Bounding H² instead of H: the Majorana–Hubbard model on a graph of six sites and seven bonds

The γᵢ are Hermitian, with γᵢγⱼ + γⱼγᵢ = 2δᵢⱼ, and act on 8 states, of both fermion parities. A string is a Hermitian product such as iγ₁γ₂, and squares to 1. Enclose the lowest eigenvalue E₀ of
  (a) H = 3iγ₁γ₂ + 3iγ₁γ₃ + 3iγ₂γ₃ − 2iγ₃γ₄ + 3iγ₃γ₅ + 3iγ₃γ₆ + 3iγ₅γ₆ + γ₂γ₃γ₅γ₆
  (b) H = −2iγ₁γ₂ + 2iγ₁γ₃ + 2iγ₂γ₃ + iγ₃γ₄ + 2iγ₃γ₅ + 2iγ₃γ₆ − 2iγ₅γ₆ − γ₁γ₂γ₃γ₅

Bounds are rounded outwards (lower ones down, upper ones up). Percentages come from the rounded numbers as printed.

(a) A sum Σ aP of mutually anticommuting strings squares to Σ a², so it is at least −√(Σ a²). Splitting the terms into such groups,
  3iγ₁γ₂ + γ₂γ₃γ₅γ₆ ≥ −√(9 + 1) = −√10
  3iγ₁γ₃ + 3iγ₂γ₃ − 2iγ₃γ₄ + 3iγ₃γ₅ + 3iγ₃γ₆ ≥ −√(9 + 9 + 4 + 9 + 9) = −2√10
  3iγ₅γ₆ ≥ −3
and E₀ ≥ −3 − 3√10 ≥ −12.4869.

In H², only commuting pairs leave cross terms:
  2(3iγ₁γ₂)(−2iγ₃γ₄) = 12γ₁γ₂γ₃γ₄
  2(3iγ₁γ₂)(3iγ₃γ₅) = −18γ₁γ₂γ₃γ₅
  2(3iγ₁γ₂)(3iγ₃γ₆) = −18γ₁γ₂γ₃γ₆
  2(3iγ₁γ₂)(3iγ₅γ₆) = −18γ₁γ₂γ₅γ₆
  2(3iγ₁γ₃)(3iγ₅γ₆) = −18γ₁γ₃γ₅γ₆
  2(3iγ₂γ₃)(3iγ₅γ₆) = −18γ₂γ₃γ₅γ₆
  2(3iγ₂γ₃)(γ₂γ₃γ₅γ₆) = −6iγ₅γ₆
  2(−2iγ₃γ₄)(3iγ₅γ₆) = 12γ₃γ₄γ₅γ₆
  2(3iγ₃γ₅)(γ₂γ₃γ₅γ₆) = −6iγ₂γ₆
  2(3iγ₃γ₆)(γ₂γ₃γ₅γ₆) = 6iγ₂γ₅
  2(3iγ₅γ₆)(γ₂γ₃γ₅γ₆) = −6iγ₂γ₃
So H² = 59 − 6iγ₂γ₃ + 12γ₁γ₂γ₃γ₄ − 18γ₁γ₂γ₃γ₅ − 18γ₁γ₂γ₃γ₆ − 18γ₁γ₂γ₅γ₆ − 18γ₁γ₃γ₅γ₆ + 6iγ₂γ₅ − 6iγ₂γ₆ − 18γ₂γ₃γ₅γ₆ − 6iγ₅γ₆ + 12γ₃γ₄γ₅γ₆.

Grouping again,
  −6iγ₂γ₃ + 6iγ₂γ₅ − 6iγ₂γ₆ + 12γ₃γ₄γ₅γ₆ ≤ √(36 + 36 + 36 + 144) = 6√7
  −18γ₁γ₂γ₃γ₅ − 18γ₁γ₂γ₃γ₆ − 18γ₁γ₂γ₅γ₆ − 18γ₁γ₃γ₅γ₆ − 18γ₂γ₃γ₅γ₆ ≤ √(324 + 324 + 324 + 324 + 324) = 18√5
  12γ₁γ₂γ₃γ₄ − 6iγ₅γ₆ ≤ 18 (term by term)
Thus H² ≤ 77 + 18√5 + 6√7 and E₀ ≥ −11.538.

For an upper bound, start from the state with iγ₁γ₂ = iγ₅γ₆ = −1, iγ₃γ₄ = 1. With c = cos θ and s = sin θ, U = exp(iθG/2) has U†PU = cP + i·sPG if P anticommutes with G. Apply U in turn for
  G = iγ₁γ₃, c₁ = 4/5, s₁ = −3/5
  G = iγ₃γ₅, c₂ = 12/13, s₂ = −5/13
  G = iγ₃γ₆, c₃ = 12/13, s₃ = 5/13
  G = iγ₁γ₄, c₄ = 15/17, s₄ = −8/17
Only products of the fixed strings have nonzero means in the starting state, so ⟨iγ₁γ₂⟩ = −c₁c₄ = −12/17, ⟨iγ₁γ₃⟩ = c₁c₂c₃s₄ = −4608/14365, ⟨iγ₂γ₃⟩ = s₁c₂c₃ = −432/845, ⟨iγ₃γ₄⟩ = c₁c₂c₃c₄ = 1728/2873, ⟨iγ₃γ₅⟩ = −c₂s₃ = −60/169, ⟨iγ₃γ₆⟩ = s₂ = −5/13, ⟨iγ₅γ₆⟩ = −c₂c₃ = −144/169, ⟨γ₂γ₃γ₅γ₆⟩ = s₁ = −3/5. This gives ⟨H⟩ = 3·(−12/17) + 3·(−4608/14365) + 3·(−432/845) − 2·(1728/2873) + 3·(−60/169) + 3·(−5/13) + 3·(−144/169) − 3/5 ≤ −11.1917.

Hence −11.538 ≤ E₀ ≤ −11.1917, a gap of 3.1% of the trial energy's depth below the spectrum's mean (at 0). Numerically (uncertified) E₀ ≈ −11.2716, so the lower bound has 77% of the slack.

(b) Grouping the terms,
  2iγ₁γ₃ + 2iγ₂γ₃ + iγ₃γ₄ + 2iγ₃γ₅ + 2iγ₃γ₆ ≥ −√(4 + 4 + 1 + 4 + 4) = −√17
  −γ₁γ₂γ₃γ₅ − 2iγ₅γ₆ ≥ −√(1 + 4) = −√5
  −2iγ₁γ₂ ≥ −2
and E₀ ≥ −2 − √5 − √17 ≥ −8.3592.

The cross terms are
  2(−2iγ₁γ₂)(iγ₃γ₄) = 4γ₁γ₂γ₃γ₄
  2(−2iγ₁γ₂)(2iγ₃γ₅) = 8γ₁γ₂γ₃γ₅
  2(−2iγ₁γ₂)(2iγ₃γ₆) = 8γ₁γ₂γ₃γ₆
  2(−2iγ₁γ₂)(−2iγ₅γ₆) = −8γ₁γ₂γ₅γ₆
  2(−2iγ₁γ₂)(−γ₁γ₂γ₃γ₅) = −4iγ₃γ₅
  2(2iγ₁γ₃)(−2iγ₅γ₆) = 8γ₁γ₃γ₅γ₆
  2(2iγ₁γ₃)(−γ₁γ₂γ₃γ₅) = −4iγ₂γ₅
  2(2iγ₂γ₃)(−2iγ₅γ₆) = 8γ₂γ₃γ₅γ₆
  2(2iγ₂γ₃)(−γ₁γ₂γ₃γ₅) = 4iγ₁γ₅
  2(iγ₃γ₄)(−2iγ₅γ₆) = 4γ₃γ₄γ₅γ₆
  2(2iγ₃γ₅)(−γ₁γ₂γ₃γ₅) = 4iγ₁γ₂
So H² = 26 + 4γ₁γ₂γ₃γ₄ + 8γ₁γ₂γ₃γ₅ + 8γ₁γ₂γ₃γ₆ − 8γ₁γ₂γ₅γ₆ − 4iγ₃γ₅ + 4iγ₁γ₂ + 4iγ₁γ₅ + 8γ₁γ₃γ₅γ₆ − 4iγ₂γ₅ + 8γ₂γ₃γ₅γ₆ + 4γ₃γ₄γ₅γ₆.

Grouping again,
  4γ₁γ₂γ₃γ₄ + 4iγ₁γ₅ − 4iγ₂γ₅ − 4iγ₃γ₅ ≤ √(16 + 16 + 16 + 16) = 8
  8γ₁γ₂γ₃γ₅ + 8γ₁γ₂γ₃γ₆ − 8γ₁γ₂γ₅γ₆ + 8γ₁γ₃γ₅γ₆ + 8γ₂γ₃γ₅γ₆ ≤ √(64 + 64 + 64 + 64 + 64) = 8√5
  4iγ₁γ₂ + 4γ₃γ₄γ₅γ₆ ≤ 8 (term by term)
Thus H² ≤ 42 + 8√5 and E₀ ≥ −7.7388.

For an upper bound, start from the uniform mixture with iγ₁γ₂ = 1, iγ₃γ₆ = −1. Apply U in turn for
  G = iγ₅γ₆, c₁ = 3/5, s₁ = −4/5
  G = iγ₃γ₅, c₂ = 21/29, s₂ = −20/29
  G = iγ₁γ₃, c₃ = 12/13, s₃ = 5/13
  G = iγ₂γ₃, c₄ = 12/13, s₄ = −5/13
Then ⟨iγ₁γ₂⟩ = c₃c₄ = 144/169, ⟨iγ₁γ₃⟩ = c₃s₄ = −60/169, ⟨iγ₂γ₃⟩ = −s₃ = −5/13, ⟨iγ₃γ₄⟩ = 0, ⟨iγ₃γ₅⟩ = s₁c₃c₄ = −576/845, ⟨iγ₃γ₆⟩ = −c₁c₂c₃c₄ = −9072/24505, ⟨iγ₅γ₆⟩ = −c₁s₂ = 12/29, ⟨γ₁γ₂γ₃γ₅⟩ = −s₁ = 4/5. This gives ⟨H⟩ = −2·(144/169) + 2·(−60/169) + 2·(−5/13) + 2·(−576/845) + 2·(−9072/24505) − 2·(12/29) − 4/5 ≤ −6.9147.

Hence −7.7388 ≤ E₀ ≤ −6.9147, a gap of 12% of the trial energy's depth below the spectrum's mean (at 0). Numerically E₀ ≈ −7.5153, so the upper bound has 73% of the slack.